BC¹⁰⁺ at a bond length of 1, lowest δ state: a lower bound from the local energy, built term by term

An electron moves around two fixed nuclei on the z axis: A, of charge 6, at z = −0.5, and B, of charge 5, at z = 0.5. Its distances are a from A and b from B. E is the lowest level with angular momentum 2 about the z axis. In atomic units, without the constant Coulomb energy between A and B,
  H = −∇²/2 + V, with V = −6/a − 5/b.
A large variational calculation gives E ≈ −5.47724 (computed), and the continuum for this symmetry starts at 0. The task is to prove a lower bound without a basis set.

Use the prolate spheroidal coordinates λ = a + b and μ = a − b, and let p = λ² − μ², so that λ ≥ 1, −1 ≤ μ ≤ 1 and V = 2μ/p − 22λ/p. The lowest state is unique and has no nodes beyond those that its symmetry forces, so it is χ times a function of λ and μ, where χ = (x + iy)². As ∇²χ = 0, ∇²(χf) = χΔf, where Δf = ∇²f + 2∇χ·∇f/χ. Then
  |∇λ|² = 4(λ² − 1)/p, |∇μ|² = 4(1 − μ²)/p, ∇λ·∇μ = 0, Δλ = 24λ/p, Δμ = −24μ/p.

The local energy of φ = χ exp(−S) is
  W = Hφ/φ = V + ΔS/2 − |∇S|²/2.
For any state ψ of this form, integration by parts gives ⟨ψ|H − W|ψ⟩ = ∫|∇ψ − ψ∇φ/φ|²/2 ≥ 0, so E ≥ inf W (Barta's inequality). Here S must be finite inside the region. It may have cusps, but no kink across a surface, which would add a delta function to W. W is concave in the coefficients of S, so optimizing them is a convex problem with one constraint for each configuration, and only a few constraints are active. Adding a multiple of f to S changes W at the rate Δf/2 − ∇S·∇f. It can raise the best bound by at most its coefficient times the sum of these rates, weighted by the active constraints' Lagrange multipliers. Limits are for ε → 0⁺. Where W diverges, the constraint is that its leading coefficient is not negative, and the rates are those of that coefficient. The rates use the printed coefficients. Multipliers and optimized values are only computed. The multipliers add up to 1, apart from those where W diverges, and negligible ones are left out. “Proved” means that W ≥ the bound, with its denominators cleared, was verified rigorously for all configurations by Bernstein subdivision. Proved bounds are rounded down, and the gaps and their percentages come from the bounds and E as printed.

Start with S = αλ + βμ, for which
  W = −2α²(λ² − 1)/p − 2β²(1 − μ²)/p + 2(6α − 11)λ/p + 2(1 − 6β)μ/p.
With β = 0.17 and α = 1.84, E ≥ −6.78 is proved, which leaves a gap of 1.3 to the computed E.
At the optimum, the active constraints are:
  (1) λ = 6, μ = 1 (on the axis, 2.5 from B): W = −2α² + 72α/35 − 12β/35 − 26/7, multiplier 1
  (2) λ = 1, μ = ε − 1 (at A): εW → 6α + 6β − 12, multiplier 0.47
  (3) λ = 1 + ε, μ = 1 (at B): εW → 6α − 6β − 10, multiplier 0.41
Constraint (1) lies on μ = 1, where
  W = −2α² + 2(1 − 6β)/(λ² − 1) + 2(6α − 11)λ/(λ² − 1).

Each new term comes from a scan of simple ones, with constants sized from the variational wave function. Every candidate in turn is added, with all the coefficients roughly optimized, and one is picked by how much of the gap it closes, with a penalty for a long Δf. The other candidates shown are sampled afterwards, favouring those that gain, but leaving out any that beat it or nearly tie. Pairs of the candidates shown are tried too, though some may be skipped. A pair is kept only if it looks clearly better than those tried that include the term picked and have no tiny coefficient. The search also tries dropping a term that it added earlier, or changing any constant in it. These tries are reported only when they are adopted.

Round 1. About 45 candidates are tried for a term γf, including these:
  f = ln(2 + λ² − μ²), Δf = (16(λ² − μ² − λ⁴ + μ⁴)/(2 + λ² − μ²)² − 8(2 − 7λ² − 7μ²)/(2 + λ² − μ²))/p.
  f = 1/(4 + μ), Δf = (24μ/(4 + μ)² + 8(1 − μ²)/(4 + μ)³)/p.
  f = ln(10 + λ² − μ²), Δf = (16(λ² − μ² − λ⁴ + μ⁴)/(10 + λ² − μ²)² − 8(2 − 7λ² − 7μ²)/(10 + λ² − μ²))/p.
  f = μ², Δf = 8(1 − 7μ²)/p.
The rates are left out, because not all their weighted sums are reliable.
With all the coefficients optimized again:
  f | best γ | bound
  ln(2 + λ² − μ²) | 2.1 | −6.05
  1/(4 + μ) | −16 | −5.61
  ln(10 + λ² − μ²) | 1.9 | −6.17
  μ² | −0.21 | −5.54
Keep μ², so that S = αλ + βμ + γμ².
With γ = −0.205, β = 0.187 and α = 1.55, E ≥ −5.547 is proved, which leaves a gap of 0.070.
At the optimum, the active constraints are:
  (1) λ = 2.35, μ = −0.26 (1.0 from A): multiplier 0.82
  (2) λ = 2.36, μ = 0.74 (0.81 from B): multiplier 0.18

Round 2. About 45 candidates are tried for a term δf, including these:
  f = ln(2 − μ), Δf = (24μ/(2 − μ) − 4(1 − μ²)/(2 − μ)²)/p.
  f = λ/(3 + λ), Δf = (24λ/(3 + λ) + 8(1 − 4λ²)/(3 + λ)² + 8(λ³ − λ)/(3 + λ)³)/p.
  f = μ⁵, Δf = 40(2μ³ − 5μ⁵)/p.
  f = μ³, Δf = 24(μ − 4μ³)/p.
  f = ln(4 − μ²), Δf = (8(7μ² − 1)/(4 − μ²) + 16(μ⁴ − μ²)/(4 − μ²)²)/p.
  f = μ/(1 + λ), Δf = (−24μ/(1 + λ) − 24λμ/(1 + λ)² + 8μ(λ² − 1)/(1 + λ)³)/p.
With all the coefficients optimized again:
  f | rates at (1), (2) | weighted sum | best δ | bound
  ln(2 − μ) | −0.231, 1.26 | 0.037 | 0.15 | −5.544
  λ/(3 + λ) | −0.062, −0.071 | −0.064 | −0.90 | −5.487
  μ⁵ | −0.11, −1.1 | −0.29 | −0.0073 | −5.545
  μ³ | −0.46, −2.0 | −0.74 | −0.0075 | −5.543
  ln(4 − μ²) | −0.131, 0.603 | 0.0011 | no gain (meaning under about 1% of what is left to gain)
  μ/(1 + λ) | 0.0886, −0.443 | −0.0071 | no gain
Keep λ/(3 + λ), so that S = αλ + βμ + γμ² + δλ/(3 + λ).
With δ = −0.9, γ = −0.203, β = 0.187 and α = 1.6409, E ≥ −5.4871 is proved, which leaves a gap of 0.0099.
At the optimum, the active constraints are:
  (1) λ = 2.11, μ = −0.27 (0.92 from A): multiplier 0.678
  (2) λ = 6.4, μ = −0.3 (3.1 from A): multiplier 0.17
  (3) λ = 2.12, μ = 0.73 (0.70 from B): multiplier 0.15
  (4) λ = 6, μ = 0.7 (2.7 from B): multiplier 0.002

Round 3. About 35 candidates are tried for a term ηf, including these:
  f = μ²/(1 + λ), Δf = (8(1 − 7μ²)/(1 + λ) − 24λμ²/(1 + λ)² + 8μ²(λ² − 1)/(1 + λ)³)/p.
  f = λ/(1 + λ), Δf = (24λ/(1 + λ) + 8(1 − 4λ²)/(1 + λ)² + 8(λ³ − λ)/(1 + λ)³)/p.
  f = ln(10 + λ − μ), Δf = (24(λ + μ)/(10 + λ − μ) + 4(μ² − λ²)/(10 + λ − μ)²)/p.
  f = 1/λ², Δf = −24(1/λ⁴ + 1/λ²)/p.
With all the coefficients optimized again:
  f | rates at (1), (2), (3), (4) | weighted sum | best η | bound
  μ²/(1 + λ) | 0.188, 0.0153, −0.852, 0.0107 | 0.0023 | no gain
  λ/(1 + λ) | −0.0083, −0.090, −0.014, −0.099 | −0.023 | −0.26 | −5.4823
  ln(10 + λ − μ) | 0.0229, −0.275, 0.262, −0.275 | 0.0075 | 0.075 | −5.4866
  1/λ² | 0.28, 0.041, 0.32, 0.049 | 0.24 | 0.012 | −5.4839
Keep λ/(1 + λ), so that S = αλ + βμ + γμ² + δλ/(3 + λ) + ηλ/(1 + λ).
With η = −0.26, δ = −0.61, γ = −0.203, β = 0.187 and α = 1.6321, E ≥ −5.4824 is proved, which leaves a gap of 0.0052.
At the optimum, the active constraints are:
  (1) λ = 3.07, μ = −0.27 (1.4 from A): multiplier 0.58
  (2) λ = 1.71, μ = −0.27 (0.72 from A): multiplier 0.27
  (3) λ = 1.72, μ = 0.73 (0.50 from B): multiplier 0.08
  (4) λ = 3, μ = 0.7 (1.2 from B): multiplier 0.07

Round 4. About 35 candidates are tried for a term ζf, including these:
  f = μ³.
  f = 1/(2 + μ), Δf = (24μ/(2 + μ)² + 8(1 − μ²)/(2 + μ)³)/p.
  f = μ²/(3 + λ), Δf = (8(1 − 7μ²)/(3 + λ) − 24λμ²/(3 + λ)² + 8μ²(λ² − 1)/(3 + λ)³)/p.
  f = μ²/(1 + λ).
With all the coefficients optimized again:
  f | rates at (1), (2), (3), (4) | weighted sum | best ζ | bound
  μ³ | −0.27, −0.89, −4.0, −0.91 | −0.78 | −0.0077 | −5.4793
  1/(2 + μ) | 0.00013, 0.00042, 0.51, 0.14 | 0.051 | 0.073 | −5.4790
  μ²/(3 + λ) | 0.050, 0.18, −1.0, −0.15 | −0.013 | no gain
  μ²/(1 + λ) | 0.078, 0.31, −1.8, −0.20 | −0.029 | no gain
Keep 1/(2 + μ), so that S = αλ + βμ + γμ² + δλ/(3 + λ) + ηλ/(1 + λ) + ζ/(2 + μ).
With ζ = 0.074, η = −0.26, δ = −0.61, γ = −0.2103, β = 0.2038 and α = 1.63123, E ≥ −5.47907 is proved, which leaves a gap of 0.0018.

In all, S = 1.63123λ + 0.2038μ − 0.2103μ² − 0.61λ/(3 + λ) − 0.26λ/(1 + λ) + 0.074/(2 + μ)
gives E ≥ −5.47907. The gap is 0.14% of the first one, and 0.033% of the binding energy. Optimized, all the terms give −5.47901, and leaving out one that was added earlier would give:
  without μ²: −5.638
  without λ/(3 + λ): −5.4898
  without λ/(1 + λ): −5.4834